Freezing one spin at a time: a lower bound for a C₁₄H₁₄ dianion with one hexagon in the Hubbard model

The neutral parent is C₁₄H₁₄, with the SMILES C=CC=CC1=CC(=C)C(C=C)=CC1=C. Its 14 carbons, numbered in that order, have one π orbital each, and the 14 bonds are 1–2–…–8, 9–10–11, 12–13–14, 5–13, 7–9 and 9–12. The Hamiltonian is H = −t Σ hᵢⱼ + U Σ nᵢ↑nᵢ↓, where hᵢⱼ = Σσ (c†ᵢσ cⱼσ + h.c.) hops along a bond. Here t = 1 and U = 2, so energies are in units of t.

We bound E₀, the lowest energy of this finite lattice model with 16 π electrons, from below using only 14×14 matrices.

Bounds are rounded outwards (lower ones down, upper ones up), unless marked “about”. Gaps and percentages come from the printed numbers.

The Hückel levels are ±2.340, ±1.814, ±1.508, ±1.338, ±0.929, ±0.490 and ±0.257, so 16 free electrons close a shell below a gap of 0.233. Minimizing the one-body part and the interaction separately gives about −12.84. From above, the best determinant found, with Sᶻ = 1, gives −7.725 and a matrix-product state of bond dimension 200 gives E₀ ≤ −8.555, a correlation energy of 0.830.

Every multiplet has a state with eight electrons of each spin. Write H = H↑ + H↓, where H↑ has the up spins' one-body terms and half of the interaction. The down electrons don't move in H↑ (a Falicov–Kimball model), so its minimum is found by freezing them on eight atoms, raising those by 1, and filling the lowest eight levels. H↓ has the same minimum. There are 3,003 patterns, and all were bounded in interval arithmetic in 0.2 s. These are the lowest eight and the highest two. A bond is cut if just one of its ends holds a frozen electron.

frozen on | equivalent patterns | bonds cut | moving electrons there | energy ≥
{2, 4, 5, 7, 9, 10, 12, 13} | 1 | 8 | 3.26 | −4.7243
{2, 4, 5, 6, 7, 9, 10, 13} | 1 | 8 | 3.25 | −4.7138
{2, 4, 6, 7, 9, 10, 11, 13} | 1 | 10 | 3.28 | −4.7082
{2, 4, 5, 7, 9, 10, 11, 13} | 1 | 9 | 3.32 | −4.7050
{2, 3, 4, 5, 7, 10, 12, 13} | 1 | 9 | 3.28 | −4.7005
{2, 4, 7, 9, 10, 11, 12, 13} | 1 | 8 | 3.33 | −4.6970
{2, 4, 5, 6, 7, 9, 11, 13} | 1 | 9 | 3.27 | −4.6949
{2, 4, 5, 7, 9, 11, 12, 13} | 1 | 9 | 3.30 | −4.6947
{1, 2, 6, 7, 8, 10, 11, 14} | 1 | 5 | not unique | −3.9925
{1, 2, 3, 4, 8, 10, 11, 14} | 1 | 4 | not unique | −3.9762

With {2, 4, 5, 7, 9, 10, 12, 13} frozen, the filled levels are −1.615, −1.227, −0.919, −0.830, −0.459, −0.210, 0 and 0.535, and the next is 1.066. Before rounding, the filled levels add up to the table's first energy, so E₀ ≥ 2×(−4.7243) = −9.4486. That closes 79% of the distance from −12.84 to the upper bound and leaves 108% of the correlation energy.

Nothing yet makes the frozen and the moving electrons share one density, as the two spins do at Sᶻ = 0 in any multiplet. Adding Σ wᵢ(nᵢ↑ − nᵢ↓) to H↑ and subtracting it from H↓ leaves H unchanged, and keeps the halves mirror images. A moving electron now pays wᵢ and a frozen one −wᵢ. The table gives densities per spin and atom for the pattern above, each rounded on its own, and tuned values of w, with w₁ = 0.

atom | frozen | moving | trial state | w
1 | 0 | 0.79 | 0.57 | 0
2 | 1 | 0.32 | 0.54 | −0.07
3 | 0 | 0.72 | 0.58 | −0.02
4 | 1 | 0.35 | 0.57 | −0.02
5 | 1 | 0.49 | 0.56 | −0.06
6 | 0 | 0.75 | 0.60 | −0.01
7 | 1 | 0.39 | 0.56 | −0.08
8 | 0 | 0.87 | 0.67 | 0.05
9 | 1 | 0.50 | 0.55 | −0.06
10 | 1 | 0.33 | 0.52 | −0.06
11 | 0 | 0.75 | 0.54 | −0.02
12 | 1 | 0.43 | 0.55 | −0.02
13 | 1 | 0.43 | 0.55 | −0.07
14 | 0 | 0.86 | 0.61 | 0.07

lowest patterns now | bonds cut | filled levels' sum ≥ | Σw over the pattern | energy ≥
{1, 3, 4, 5, 7, 10, 12, 13} | 10 | −4.8121 | −0.33 | −4.4821
{2, 4, 7, 10, 11, 12, 13, 14} | 10 | −4.7502 | −0.27 | −4.4802
{2, 4, 5, 7, 10, 12, 13, 14} | 10 | −4.7901 | −0.31 | −4.4801
{2, 4, 7, 9, 10, 12, 13, 14} | 8 | −4.7881 | −0.31 | −4.4781
{1, 3, 4, 5, 6, 7, 10, 12} | 9 | −4.7463 | −0.27 | −4.4763
{2, 5, 7, 8, 10, 12, 13, 14} | 9 | −4.7159 | −0.24 | −4.4759

So E₀ ≥ 2×(−4.4821) = −8.9642, and the gap shrinks by 54%, to 49% of the correlation energy. For other U and electron numbers N the same steps give:

U | N | a lowest pattern at w = 0 | bonds cut | E₀ ≥ | with tuned w | E₀ ≤ (determinant)
−4 | 16 | {1, 3, 5, 7, 8, 10, 12, 14} | 13 | −40.759 | −40.627 | −38.094
0.5 | 16 | {2, 4, 5, 7, 9, 10, 11, 13} | 9 | −14.812 | −14.624 | −14.510
4 | 16 | {2, 4, 5, 7, 9, 10, 12, 13} | 8 | −3.520 | −2.764 | −0.122
8 | 16 | {2, 4, 5, 7, 9, 10, 12, 13} | 8 | 6.364 | 7.249 | 10.510
16 | 16 | {2, 5, 7, 9, 10, 12, 13, 14} | 7 | 23.683 | 24.379 | 27.545
2 | 14 | {2, 4, 6, 8, 9, 11, 13} | 14 | −12.218 | −12.218 | −10.594
2 | 18 | {2, 3, 5, 6, 7, 9, 10, 12, 13} | 6 | −5.956 | −5.163 | −4.146